Delsarte–Yudin and Cohn–Woo three-point bounds for 9 axes on ℝP² with the Coulomb repulsion 1/r

N = 9 undirected axes in ℝ³ act as classical particles. Two at an angle θ have the distance r = sin θ. The energy E sums 1/r over all 36 pairs, and E₀ is its minimum.

Bounds are rounded outwards (lower ones down, upper ones up). The percentages that pairs and triples leave or close come from the printed bounds.

With t = cos²θ, a pair has f(t) = 1/(1 − t)^(1/2). The zonal polynomials of ℝP² are P₁ = (3t − 1)/2, P₂ = (35t² − 30t + 3)/8, P₃ = (231t³ − 315t² + 105t − 5)/16, P₄ = (6435t⁴ − 12012t³ + 6930t² − 1260t + 35)/128, … By the addition theorem, each structure factor S_k = 1 + (2/9) Σ_pairs P_k(t) is a sum of squares. For h = Σ c_k P_k,
E = 40.5 c₀ − 4.5 h(1) + Σ_pairs (f − h) + 4.5 Σ_(k≥1) c_k S_k,
so E₀ ≥ 40.5 c₀ − 4.5 h(1) if h ≤ f and c₁, c₂, … ≥ 0.

Where should h touch f? The uniform moments are ⟨t^j⟩ = 1/3, 1/5, 1/7, … If S₁ to S_m vanished, a particle's 8 partners would have Σ t^j = 9⟨t^j⟩ − 1 = 2, 4/5, 2/7, … up to j = m. Rule m, the Gauss or Radau quadrature for these sums, puts w partners at each root t of a polynomial. As f's derivatives are nonnegative, its Hermite interpolant there is an h ≤ f. Each has c_k ≥ 0, and proves E₀ ≥ 4.5 Σ w f. The last column is the rule's own 1 + Σ w P_(m+1)(t), which no real configuration can make negative. All entries are calculated from the unrounded t and w.
m | polynomial | t (w) | f(t) | lower bound | S_(m+1)
1 | 4t − 1 | 1/4 (8) | 1.155 | 41.56 | −1.3
2 | t(5t − 2) | 0 (3), 2/5 (5) | 1.000, 1.291 | 42.547 | 0.49
At m = 3, 35t² − 10t − 1 has a root outside (0, 1). Rule 2 has S₄ = 3.2, S₅ = −0.59, S₆ = 0.84, S₇ = 1.4, S₈ = 1.9. Imposing S_k ≥ 0 up to k = 14 gives 42.569.

For an explicit h of degree 2, round the nodes to 0, 0.4, 0.4 (doubled where h is tangent). Calculated unrounded and shown to 4 decimals, f's divided differences are
order 0: 1, 1.291, 1.291
order 1: 0.7275, 1.0758
order 2: 0.8709
h = 1 + 0.7275t + 0.8709t(t − 0.4)
= 1 + 0.3791t + 0.8709t²
= 1.3006 + 0.7504 P₁ + 0.1991 P₂.
Here f − h = t(t − 0.4)² f⁽³⁾(ξ)/6 ≥ 0, h(1) = 2.25 and E₀ ≥ 42.54.

Could real particles follow rule 2? Call its shells A, B. The polynomials ℓ_a = Σ ℓ_ak P_k that are 1 on shell a and 0 on the others are 0.1667 − 1.6667 P₁, 0.8333 + 1.6667 P₁. Sums of their products would be uniform averages, so a pair in shell c, at t, would carry 9 Σ ℓ_ak ℓ_bk P_k(t)/n_k − ℓ_a(1)δ_bc − ℓ_b(1)δ_ac triangles with the other sides a and b, where n_k = 1, 5 counts harmonics. The table uses the unrounded t and ℓ.
ab on c | Gram determinant (best signs) | count
AA on A | 1 | 0.75
AB on A | 0.6 | 1.25
BB on A | 0.2 | 3.75
AA on B | 0.6 | 0.75
AB on B | 0.2 | 2.25
BB on B | 0.306 | 1.75
The counts aren't all integers.

For three distinct particles x, y, z let u = x·y, v = x·z, p = y·z − uv and q = (1 − u²)(1 − v²). The zonal polynomials of the azimuths about x become Q₀ = 1, Q₁ = p, Q₂ = 2p² − q, Q₃ = 4p³ − 3pq, Q₄ = 8p⁴ − 8p²q + q², Q₅ = 16p⁵ − 20p³q + 5pq², … Averaged over triples, for i, j of the parity of k, M_k[i, j] = 7⟨u^i v^j Q_k⟩ + ⟨u^(i+j) (1 − u²)^k⟩ is positive semidefinite, by the same addition theorem, and the Gram determinant requires q ≥ p². A semidefinite program adds this up to total degree D, and interval arithmetic verifies its bound.
D | moments | nearest shells t (w) with w > 0.06, uncertified | lower bound | seconds
8 | 14 | 0.01 (3.2), 0.41 (4.8) | no gain | 0.1
12 | 33 | 0.01 (2.8), 0.16 (0.7), 0.42 (4.5) | 42.5988 | 0.4
16 | 63 | 0.0006 (2), 0.06 (1.2), 0.28 (0.9), 0.43 (3.7), 0.56 (0.1) | 42.6364 | 0.6
20 | 107 | 9×10⁻⁵ (1.9), 0.04 (1), 0.16 (0.7), 0.4 (3.6), 0.5 (0.8) | 42.6403 | 10
24 | 168 | 0.003 (2), 0.07 (1.4), 0.29 (0.6), 0.42 (3.6), 0.52 (0.4) | 42.6418 | 33
At D = 24 the partners aren't all resolved into sharp shells. Each t is a group's mean, and the rms spread about the means is 0.03.

The best of 1000 numerical descents has, numerically, the point group D3d, 3 kinds of site (3 + 3 + 3) and the Delaunay coordinations 5 (×6), 6 (×3). Its pairs lie at t = 8×10⁻⁵ (×3), 0.001 (×6), 0.020 (×3), 0.170 (×3), 0.293 (×6), 0.399 (×3), 0.410 (×6), 0.478 (×3), 0.531 (×3), where f = 1.000, 1.000, 1.010, 1.097, 1.190, 1.290, 1.301, 1.383, 1.461 (at the unrounded t). Its verified energy gives 42.6418 ≤ E₀ ≤ 42.6749. Random positions average 56.55, so the correlation energy (the amount that the upper bound saves) is 13.88. Pairs alone leave 0.76% of the correlation energy. Triples close 0% of that at D = 8, 28.1% at D = 12, 63.6% at D = 16, 67.3% at D = 20 and 68.7% at D = 24, leaving 0.24%.

At D = 16 the gain over pairs (uncertified) falls to under 1% without M₁, 18% without M₂, under 1% without M₃, 53% without M₄ and 35% without M₅. It stays above 95% without any one of q ≥ p² and M₀. These tests don't cover the other constraints. At D = 24, S₁ to S₆ are 0.0021, 0.017, 0.69, 2.5, 0.26, 0.45 in the relaxed optimum and 0.0059, 0.0040, 0.78, 2.4, 0.065, 1.0 in the trial. On the trial, the certificate's slack comes from M₅ (52%), penalized triangles (14%), M₁ (11%), M₄ (11%) and smaller terms (12%). No pair's slack can exceed the gap, so interval bounds on it show that a ground state has every r ≥ 0.3.